Weighted clusters for the spin-1 bilinear-biquadratic model on the Kekulé honeycomb lattice, J = (1, 0.2), b = 0.8

Spins 1 sit on the infinite Kekulé honeycomb lattice. Its 2D cell has six sites (A1 to A6), and A6(0,−1) is A6 shifted by (0,−1) cells. Each cell's nine bonds form two symmetry classes:
class 1, J₁ = 1: A1–A2, A1–A4, A2–A3, A3–A6, A4–A5, A5–A6 (making hexagons)
class 2, J₂ = 0.2: A1–A6(0,−1), A2–A5(1,−1), A3–A4(1,0) (making dimers)
H = Σ J [Sᵢ·Sⱼ + b (Sᵢ·Sⱼ)²] counts each bond once, with b = 0.8 and ħ = 1. Bound the ground-state energy per site, e.

Bounds are rounded outwards (lower ones down, upper ones up), and a tiny safety margin can shift even round values. Unless stated otherwise, gaps and percentages come from the printed numbers.

Let c₁, c₂ be the means of ⟨S·S⟩ over each class and q₁, q₂ those of ⟨(S·S)²⟩ over each class. Then e = c₁ + 0.1 c₂ + 0.8 q₁ + 0.08 q₂. One bond has S·S = −2, −1, 1 at total spin 0, 1, 2, with levels 1.2, −0.2, 1.8 in class 1; 0.24, −0.04, 0.36 in class 2. Term by term, e ≥ −0.2 − (1/2) × 0.04 = −0.2200.

Any state bounds e from above. These repeat a unit along the given cell vectors, perhaps with commuting or disjoint gates on top, so that interval arithmetic can evaluate them on the infinite lattice.
optimized unit | repeated by | e ≤
six unentangled spins | (1,0) (0,1) | 0.66 + 10⁻⁶
one 6-site cluster | (1,0) (0,1) | 0.1226
one 6-site cluster joined by three 2-site gates | (1,0) (0,1) | 0.1226

For Anderson's cluster bound, spread one cell's total couplings, 6 for c₁, 0.6 for c₂, 4.8 for q₁ and 0.48 for q₂, over the matching terms in a cluster, to make an operator W. Averaged over its symmetry copies, ⟨W⟩ = 6e in the ground state, so e ≥ λ/6 for its lowest eigenvalue λ. The weights can be tuned, and other terms added with weights that cancel over equivalent places, since neither changes that average. These are six of 32 clusters tried with tuned weights, each the best trade-off of bound and simplicity in its size range, except III, picked as a weaker contrast:
I, A1 with its three neighbours: A1, A6(0,−1), A2, A4
II, a class-2 bond with three of its four neighbours: A1, A6(0,−1), A4, A2, A5(0,−1)
III, a hexagon: A1, A4, A3(−1,0), A2(−1,0), A5(0,−1), A6(0,−1)
IV, A1 with its three neighbours and three further sites: A1, A6(0,−1), A2, A4, A3, A5, A6
V, a class-1 bond with its four neighbours and two further sites: A1, A2, A3, A4, A6(0,−1), A5(1,−1), A5, A6
VI, a class-1 bond with its four neighbours and four further sites: A1, A2, A3, A4, A6(0,−1), A5(1,−1), A5, A6, A3(−1,0), A4(1,0)

The table has certified lower bounds on e, with the number of free weights in brackets. The gap is from a row's best bound to the best trial state's energy, relative to 1.0507, that state's depth below the infinite-temperature energy 88/75.
cluster | sites | bonds by class | equal weights | tuned weights | added pair terms | added four-site terms | gap | seconds
I | 4 | 2+1 | −0.0997 | none free | none free | none free | 21% | <0.1
II | 5 | 3+1 | −0.1000 | −0.0997 (4) | −0.0997 (8) | −0.0997 (9) | 21% | <0.1
III | 6 | 3+3 | −0.1348 | none free | none free | none free | 24% | <0.1
IV | 7 | 6+1 | 0.0924 | 0.1023 (4) | 0.1072 (12) | 0.1104 (29) | 1.2% | 0.6
V | 8 | 6+2 | 0.1049 | 0.1100 (6) | 0.1122 (16) | 0.1132 (63) | 0.89% | 4
VI | 10 | 6+4 | 0.1132 | 0.1143 (8) | 0.1147 (30) | not run | 0.75% | 31
On VI, tuned weights close 12% of the gap from 0.1132 and added pair terms 4.3%. The 5 sites of II beat the 6 of III by 0.0351.

Number the sites of VI from 1 to 10. Each row's terms share its weight evenly.
for | terms | equal weight | mean in a ground state of that W | tuned weight
c₁ | 1–2 | 1 | −0.879 | 1.71
c₁ | 1–4, 2–3 | 2 | −0.867 | 2.71
c₁ | 3–8, 4–7 | 2 | −0.876 | 1.29
c₁ | 7–8 | 1 | −0.883 | 0.29
c₂ | 1–5, 2–6 | 0.3 | −0.189 | 0.37
c₂ | 3–10, 4–9 | 0.3 | −0.243 | 0.23
q₁ | 1–2 | 0.8 | 1.119 | 1.38
q₁ | 1–4, 2–3 | 1.6 | 1.131 | 2.18
q₁ | 3–8, 4–7 | 1.6 | 1.126 | 1.03
q₁ | 7–8 | 0.8 | 1.119 | 0.21
q₂ | 1–5, 2–6 | 0.24 | 1.349 | 0.29
q₂ | 3–10, 4–9 | 0.24 | 1.383 | 0.19
Equal weights let c₁ be −0.883 on 7–8 but −0.867 on the equivalent 1–4. Tuning gives these two terms the weights 0.29 and 1.4, and both means become −0.875 in a mixture of the tuned W's lowest states. For total Sᶻ = 0, 1, 2, 3, 4, W's lowest levels are 0.6863, 0.6863, 0.6889, 0.6922, 0.7063, and no other sector goes below the least of them. With these rounded weights, interval Cholesky factorization proves W ≥ 0.6863, so e ≥ 0.1143.

That optimum still tells apart operators that the lattice makes equivalent. Added terms equalize the sets (a), (b) and (c) in turn, each the best of up to four tried, using five of the 22 further free weights.
set | added terms | mean just before its turn | weight
(a) | S·S on 3–9, 4–10 | −0.133 | 0.05
(a) | S·S on 5–8, 6–7 | −0.167 | −0.05
(b) | (S·S)² on 3–9, 4–10 | 1.383 | 0.03
(b) | (S·S)² on 5–8, 6–7 | 1.354 | −0.03
(c) | S·S on 1–6, 2–5 | 0.074 | 0
(c) | S·S on 1–9, 2–10 | 0.069 | −0.02
(c) | S·S on 3–6, 4–5 | 0.094 | 0.02
(c) | S·S on 7–9, 8–10 | 0.087 | 0
The twelve earlier weights are now 1.89, 2.89, 1.11, 0.11, 0.41, 0.19, 1.53, 2.33, 0.88, 0.06, 0.31, 0.17. With this rounding, W ≥ 0.6874, so e ≥ 0.1145, a gain of 0.0002. With unrounded weights, the three steps bring 42%, 41% and 17% of the gain. The table's 0.1147 comes from a separate certificate, with all 30 free weights tuned to seven decimals.

The best lower bound is the table's entry for VI with added pair terms, whose certificate isn't printed. So 0.1147 ≤ e ≤ 0.1226, which is 0.5374 to 0.5453 below the unentangled state's 0.66. Diagonalizing 12 sites with periods (1,0) (1,−2) gives an uncertified 0.1299, which the upper bound rules out for the infinite lattice.
uncertified mean | optimum of cluster VI | best trial state | difference × coefficient in e
c₁ | −0.8755 | −0.8782 | −0.0027
c₂ | −0.1699 | 0.0000 | 0.0170
q₁ | 1.1237 | 1.1176 | −0.0049
q₂ | 1.3536 | 1.3333 | −0.0016
The last column adds up to 0.0078, which differs from cluster VI's gap of 0.0079 owing to rounding.

Retuning cluster V, without added terms, at other values of b gives these bounds, beside its uncertified means:
b | e ≥ | c₁ | c₂ | q₁ | q₂
0.2 | −0.9760 | −1.39 | −0.88 | 2.30 | 1.87
0.4 | −0.5096 | −1.29 | −0.61 | 1.94 | 1.66
0.6 | −0.1615 | −1.01 | −0.43 | 1.34 | 1.50
1 | 0.3537 | −0.82 | −0.18 | 1.06 | 1.27
1.2 | 0.5881 | −0.79 | −0.14 | 1.04 | 1.23
1.6 | 1.0460 | −0.76 | −0.10 | 1.02 | 1.18
Used as a trial state at another b, the original ground state has energy e + (q₁ + 0.1 q₂)(b − 0.8), which can't be below that row's bound. Since e ≤ 0.1226, b = 1.2 gives q₁ + 0.1 q₂ ≥ (0.5881 − 0.1226)/0.4 ≥ 1.163 and b = 0.6 gives q₁ + 0.1 q₂ ≤ (−0.1615 − 0.1226)/(−0.2) ≤ 1.421.